The ground-state spin of Mn₈ as a triply bridged double cubane

Sites 1, 8 are Mn⁴⁺ (s = 3/2); sites 2…7 are Mn³⁺ (s = 2). H = Σ J Sᵢ·Sⱼ over 15 bonds (model values, cm⁻¹):
J = 20 on 1–2, 1–3, 1–4, 5–8, 6–8, 7–8
J = −8 on 2–7, 3–6, 4–5
J = 6 on 2–3, 2–4, 3–4, 5–6, 5–7, 6–7
Without diagonalizing, which total spin from 0 to 15 has the least energy E(S)? M is the total Sᶻ.

Bounds, including those in the coupled state's steps, are rounded outwards (lower ones down, upper ones up). Differences and the percentage come from the printed bounds.

Lieb–Mattis fails on the loop 1–2–3–1, with its 3 antiferromagnetic bonds. A best collinear state turns 2…7 down and frustrates 2–3, 2–4, 3–4, 5–6, 5–7, 6–7, for an energy −600 + 2×144 = −312 and |M| = 9.

S(A) sums the spins on the sites A, and a ⊗ b → c gives the sizes of two spins and of their sum. In a coupled state Sᵢ acts as gᵢS(A) (projection theorem), with g = 1 at first. Joining A to B adds the energy K times the product S(A)·S(B), where K = Σ J gᵢgⱼ over the bonds between them:
  Align S(2,3,4) to 6: g = 1/3, inner bonds 3×6×4 = 72.
  Align S(5,6,7) to 6: g = 1/3, inner bonds 3×6×4 = 72.
  S₁ with S(2,3,4), 3/2 ⊗ 6 → 9/2: product (24.75 − 3.75 − 42)/2 = −10.5, K = 3×20×(1/3) = 20, energy −210; g scales by (3.75 − 10.5)/24.75 = −3/11 and 14/11.
  S(5,6,7) with S₈, 6 ⊗ 3/2 → 9/2: product (24.75 − 42 − 3.75)/2 = −10.5, K = 3×20×(1/3) = 20, energy −210; g scales by (42 − 10.5)/24.75 = 14/11 and −3/11.
  S(1,2,3,4) with S(5,6,7,8), 9/2 ⊗ 9/2 → 9: product (90 − 24.75 − 24.75)/2 = 20.25, K = −3×8×(14/33)×(14/33) = −1568/363, energy < −87.47.
So min E ≤ 2×72 − 2×210 − 87.47 = −363.47, with S = 9. A matrix-product state certifies E(7) ≤ −373.69. Any sector with a lower bound above that is out.

Split H − 27M into solvable pieces, whose minima add up to a lower bound. M′ is a piece's own M:
  −8 S₂·S₇ is least at 2 ⊗ 2 → 4: 8×(−4) = −32; likewise S₃·S₆ and S₄·S₅
  14 S₁·S(2,3,4) is least at 3/2 ⊗ 6 → 9/2: 14×(−10.5) = −147; likewise S₈·S(5,6,7)
  3 S(1,2,3,4)² − 27M′ is least at spin 7/2: 3×15.75 − 27×(7/2) = −47.25; likewise S(5,6,7,8)²
Bonds in several pieces get their full J: 14 + 6 = 20 on 1–2 (and bonds equivalent by symmetry). The pieces' fields total 27 on every site. Subtract the squares' s(s+1) terms, 130.5. The sum is −3×32 − 2×147 − 2×47.25 − 130.5 = −615, so at M = S, E(S) ≥ −615 + 27S. That reaches −373.69 at S ≈ 8.94, and excludes S ≥ 9.

A moment bound minimizes ⟨H⟩ requiring only ⟨O†O⟩ ≥ 0 for spin polynomials O of a given degree (at degree 3, scalars and vectors on connected sites), and that S² acts as S(S+1) in the moments used. Optimality adds two facts about a sector's lowest state: ⟨[H, Sᵢ·Sⱼ×Sₖ]⟩ = 0, and ⟨[O, [H, O]]⟩ ≥ 0 for O = Σ c Sᵢ·Sⱼ. Certified bounds on E(S) (costs are for S = 7), with a dash where one wasn't run:
S | multiplets | degree 1 (6 moments, <0.1 s) ≥ | degree 2 (59, <0.1 s) ≥ | + optimality (59, 0.1 s) ≥ | + degree 3 (305, 0.4 s) ≥ | trial ≤
0 | 800 | −384.36 | −330.72 | – | – | –
1 | 2260 | −414.85 | −341.99 | – | – | –
2 | 3340 | −436.91 | −353.27 | – | – | –
3 | 3900 | −455.42 | −362.98 | – | – | –
4 | 3925 | −470.75 | −370.46 | – | – | –
5 | 3515 | −483.00 | −375.35 | −374.93 | −371.43 | −370.53
6 | 2840 | −492.20 | −377.46 | −377.08 | −374.11 | −373.51
7 | 2080 | −498.38 | −376.70 | −376.34 | −374.03 | −373.69
8 | 1380 | −501.55 | −373.00 | −372.64 | −371.14 | −370.95
The spins not listed are already excluded.

Degree 1 removes none; degree 2 removes S = 0 to 4 and 8; optimality removes none; degree 3 removes S = 5. E(7) is enclosed to 0.34 cm⁻¹ (0.091% of 373.69). The bounds don't decide between S = 6 and 7. The trial energy for S = 6 is 0.18 cm⁻¹ above that for 7, and E(6) is enclosed to 0.6. The collinear 9 is ruled out.

Uncertified mean ⟨Sᶻᵢ⟩ at M = S = 7 in the last relaxation (trial state in brackets): −1.23 (−1.24) on {1,8}, 1.58 (1.58) on {2…7}. Over all sites they add up to M, apart from rounding.